Two-dimensional BN¹¹⁺ at a bond length of 0.5, odd in x: a lower bound from the local energy, built term by term

An electron moves in the xz plane around two fixed nuclei on the z axis: A, of charge 7, at z = −0.25, and B, of charge 5, at z = 0.25. Its distances are a from A and b from B. E is the lowest level that is odd in x. In atomic units, without the constant Coulomb energy between A and B,
  H = −∇²/2 + V, with V = −7/a − 5/b.
A large variational calculation gives E ≈ −20.7666 (computed), and the continuum for this symmetry starts at 0. The task is to prove a lower bound without a basis set.

The configurations are |a − b| ≤ 0.5 ≤ a + b. Let c = (a² + b² − 0.25)/(2ab), the cosine of the angle between the directions to A and B. The lowest state is unique and has no nodes beyond those that its symmetry forces, so it is χ times a function of a and b, where χ = x. As ∇²χ = 0, ∇²(χf) = χΔf, where Δf = ∇²f + 2∇χ·∇f/χ. Then
  |∇a|² = 1, |∇b|² = 1, ∇a·∇b = c, Δa = 3/a, Δb = 3/b.

The local energy of φ = χ exp(−S) is
  W = Hφ/φ = V + ΔS/2 − |∇S|²/2.
For any state ψ of this form, integration by parts gives ⟨ψ|H − W|ψ⟩ = ∫|∇ψ − ψ∇φ/φ|²/2 ≥ 0, so E ≥ inf W (Barta's inequality). Here S must be finite inside the region. It may have cusps, but no kink across a line, which would add a delta function to W. W is concave in the coefficients of S, so optimizing them is a convex problem with one constraint for each configuration, and only a few constraints are active. Adding a multiple of f to S changes W at the rate Δf/2 − ∇S·∇f. It can raise the best bound by at most its coefficient times the sum of these rates, weighted by the active constraints' Lagrange multipliers. Limits are for ε → 0⁺. Where W diverges, the constraint is that its leading coefficient is not negative, and the rates are those of that coefficient. The rates use the printed coefficients. Multipliers and optimized values are only computed. The multipliers add up to 1, apart from those where W diverges, and negligible ones are left out. “Proved” means that W ≥ the bound, with its denominators cleared, was verified rigorously for all configurations by Bernstein subdivision. Proved bounds are rounded down, and the gaps and their percentages come from the bounds and E as printed.

Start with S = αa + βb, for which
  W = (3α − 14)/(2a) + (3β − 10)/(2b) − α²/2 − β²/2 − αβc.
With β = 3.34 and α = 4.7, E ≥ −32.4 is proved, which leaves a gap of 12 to the computed E.
At the optimum, the active constraints are:
  (1) a = 0.5, b = 1 (on the axis, on the side of A): W = −α²/2 − αβ − β²/2 + 3α + 3β/2 − 19, multiplier 1
  (2) a = 0.5 + ε, b = ε (at B): εW → 3β/2 − 5, multiplier 4.3
  (3) a = ε, b = 0.5 + ε (at A): εW → 3α/2 − 7, multiplier 3.3
Constraint (1) lies on a = b − 0.5, where
  W = (3β − 10)/(2b) − (α + β)²/2 + (3α − 14)/(2b − 1).

Each new term comes from a scan of simple ones, with constants sized from the variational wave function. Every candidate in turn is added, with all the coefficients roughly optimized, and one is picked by how much of the gap it closes, with a penalty for a long Δf. The other candidates shown are sampled afterwards, favouring those that gain, but leaving out any that beat it or nearly tie. Pairs of the candidates shown are tried too, though some may be skipped. A pair is kept only if it looks clearly better than those tried that include the term picked and have no tiny coefficient. The search also tries dropping a term that it added earlier, or changing any constant in it. These tries are reported only when they are adopted.

Round 1. About 45 candidates are tried for a term γf, including these:
  f = ln(2.5 − a + b), Δf = −3/(a(2.5 − a + b)) + 3/(b(2.5 − a + b)) + 2(c − 1)/(2.5 − a + b)².
  f = ab/(0.5 + ab), Δf = −(1 − 16a² − 2ab − 16b²)/(2ab(1 + 2ab)³).
  f = ab, Δf = 3a/b + 3b/a + 2c. It makes ε²W → −2γ² at a = 1/ε + 0.5, b = 1/ε, so γ = 0.
  f = 1/(a² + b²), Δf = −2/(a² + b²)³.
The rates are left out, because not all their weighted sums are reliable.
With all the coefficients optimized again:
  f | best γ | bound
  ln(2.5 − a + b) | 16 | −21.2
  ab/(0.5 + ab) | 3.1 | −24.6
  1/(a² + b²) | no gain (meaning under about 1% of what is left to gain)
Keep ln(2.5 − a + b), so that S = αa + βb + γ ln(2.5 − a + b).
With γ = 16, β = −4.3 and α = 10.2, E ≥ −21.23 is proved, which leaves a gap of 0.46.
At the optimum, the active constraints are:
  (1) a = 0.26, b = 0.56 (on the side of A): multiplier 0.67
  (2) a = 0.544, b = 0.27 (on the side of B): multiplier 0.33

Round 2. About 45 candidates are tried for a term δf, including these:
  f = ab. It makes ε²W → −2δ² at a = 1/ε + 0.5, b = 1/ε, so δ = 0.
  f = ab/(0.2 + ab), Δf = −5(1 − 16a² − 5ab − 16b²)/(4ab(1 + 5ab)³).
  f = b²/(0.3 + b²), Δf = 720/(3 + 10b²)³.
  f = a²/(1 + a), Δf = 8/(1 + a) − 7a/(1 + a)² + 2a²/(1 + a)³.
  f = ln(2 + a² + b²), Δf = (33 + 8a² + 8b²)/(2 + a² + b²)².
  f = 1/(a + b), Δf = −3/(a(a + b)²) − 3/(b(a + b)²) + 4(1 + c)/(a + b)³.
With all the coefficients optimized again:
  f | rates at (1), (2) | weighted sum | best δ | bound
  ab/(0.2 + ab) | −1.5, −0.99 | −1.3 | −0.15 | −21.04
  b²/(0.3 + b²) | −1.5, 2.2 | −0.28 | −0.26 | −21.17
  a²/(1 + a) | 0.74, −0.55 | 0.31 | 0.52 | −21.10
  ln(2 + a² + b²) | 0.44, 0.35 | 0.41 | 0.75 | −20.90
  1/(a + b) | 5.4, 5.2 | 5.3 | 0.045 | −20.99
Keep ln(2 + a² + b²), so that S = αa + βb + γ ln(2.5 − a + b) + δ ln(2 + a² + b²).
With δ = 0.75, γ = 18, β = −5.37 and α = 10.73, E ≥ −20.905 is proved, which leaves a gap of 0.14.
At the optimum, the active constraints are:
  (1) a = 0.192, b = 0.512 (on the side of A): multiplier 0.43
  (2) a = 0.8, b = 0.6 (on the side of B): multiplier 0.33
  (3) a = 0.485, b = 0.234 (on the side of B): multiplier 0.24

Round 3. About 45 candidates are tried for a term ηf, including these:
  f = ln(0.2 + (a − b)²), Δf = 6(a − b)/(a(0.2 + (a − b)²)) − 6(a − b)/(b(0.2 + (a − b)²)) + 4(1 − c)/(0.2 + (a − b)²) + 8(a − b)²(c − 1)/(0.2 + (a − b)²)².
  f = b²/(1 + b²), Δf = 8/(1 + b²)³.
  f = 1/(a² + b²).
  f = b²/(0.1 + b²), Δf = 80/(1 + 10b²)³.
With all the coefficients optimized again:
  f | rates at (1), (2), (3) | weighted sum | best η | bound
  ln(0.2 + (a − b)²) | −3.8, −0.026, −3.5 | −2.5 | −0.035 | −20.840
  b²/(1 + b²) | 0.407, −1.87, 2.01 | 0.040 | no gain
  1/(a² + b²) | 11, 14, 18 | 14 | 0.0017 | −20.878
  b²/(0.1 + b²) | −1.1, −2.6, 4.3 | −0.30 | no gain
Keep ln(0.2 + (a − b)²), so that S = αa + βb + γ ln(2.5 − a + b) + δ ln(2 + a² + b²) + η ln(0.2 + (a − b)²).
With η = −0.035, δ = 0.74, γ = 16.25, β = −4.686 and α = 10.028, E ≥ −20.843 is proved, which leaves a gap of 0.076.
At the optimum, the active constraints are:
  (1) a = 0.63, b = 0.66 (on the side of A): multiplier 0.37
  (2) a = 0.37, b = 0.4 (on the side of A): multiplier 0.26
  (3) a = 0.14, b = 0.53 (on the side of A): multiplier 0.21
  (4) a = 0.486, b = 0.206 (on the side of B): multiplier 0.16

Round 4. About 40 candidates are tried for a term ζf, including these:
  f = (a − b)²/(0.2 + (a − b)²), Δf = 5(1 − 31a² + 62ab − 31b²)/(2ab(1 + 5a² − 10ab + 5b²)³).
  f = ln(a² + b²), Δf = (1 + 8a² + 8b²)/(a² + b²)².
  f = (a − b)⁵, Δf = 15(a − b)⁴/a − 15(a − b)⁴/b + 40(1 − c)(a − b)³.
  f = 1/(a + b).
  f = ab/(0.5 + ab).
  f = (a − b)², Δf = 16 − 6a/b − 6b/a − 4c.
  f = ln(0.7 − a + b), Δf = −3/(a(0.7 − a + b)) + 3/(b(0.7 − a + b)) + 2(c − 1)/(0.7 − a + b)².
With all the coefficients optimized again:
  f | rates at (1), (2), (3), (4) | weighted sum | best ζ | bound
  (a − b)²/(0.2 + (a − b)²) | 3.1, 8.6, −8.7, −6.8 | 0.47 | 0.027 | −20.830
  ln(a² + b²) | −10, 1.8, 4.5, 4.3 | −1.6 | −0.014 | −20.825
  (a − b)⁵ | −0.00016, −0.00046, −0.13, 0.24 | 0.011 | no gain
  1/(a + b) | 4.9, 3.3, −4.0, −0.93 | 1.7 | 0.012 | −20.825
  ab/(0.5 + ab) | −2.7, 0.011, 4.2, 2.1 | 0.22 | 0.15 | −20.817
  (a − b)² | 0.626, 1.76, −3.09, −0.691 | −0.070 | −0.10 | −20.837
  ln(0.7 − a + b) | 0.058, 0.16, −5.7, 5.4 | −0.27 | −0.060 | −20.830
Keep ab/(0.5 + ab), so that S = αa + βb + γ ln(2.5 − a + b) + δ ln(2 + a² + b²) + η ln(0.2 + (a − b)²) + ζab/(0.5 + ab).
With ζ = 0.15, η = −0.04, δ = 0.78, γ = 15.32, β = −4.4023 and α = 9.568, E ≥ −20.818 is proved, which leaves a gap of 0.051.

So far, S = 9.568a − 4.4023b + 15.32 ln(2.5 − a + b) + 0.78 ln(2 + a² + b²) − 0.04 ln(0.2 + (a − b)²) + 0.15ab/(0.5 + ab)
gives E ≥ −20.818. The gap is 0.44% of the first one, and 0.25% of the binding energy. Optimized, all the terms give −20.817, and leaving out one that was added earlier would give:
  without ln(2.5 − a + b): −22.31
  without ln(2 + a² + b²): −21.13
  without ln(0.2 + (a − b)²): −20.892

The search went further. Those steps are left out, as each gained little or was not proved, but they did lead to a better bound. The best one proved is E ≥ −20.81, which leaves a gap of 0.043, and comes from
  S = 9.1235a − 3.949b + 14.2 ln(2.5 − a + b) + 0.78 ln(2 + a² + b²) − 0.085 ln(0.2 + (a − b)²) + 0.14ab/(0.5 + ab) + 0.03(a − b)²/(0.2 + (a − b)²).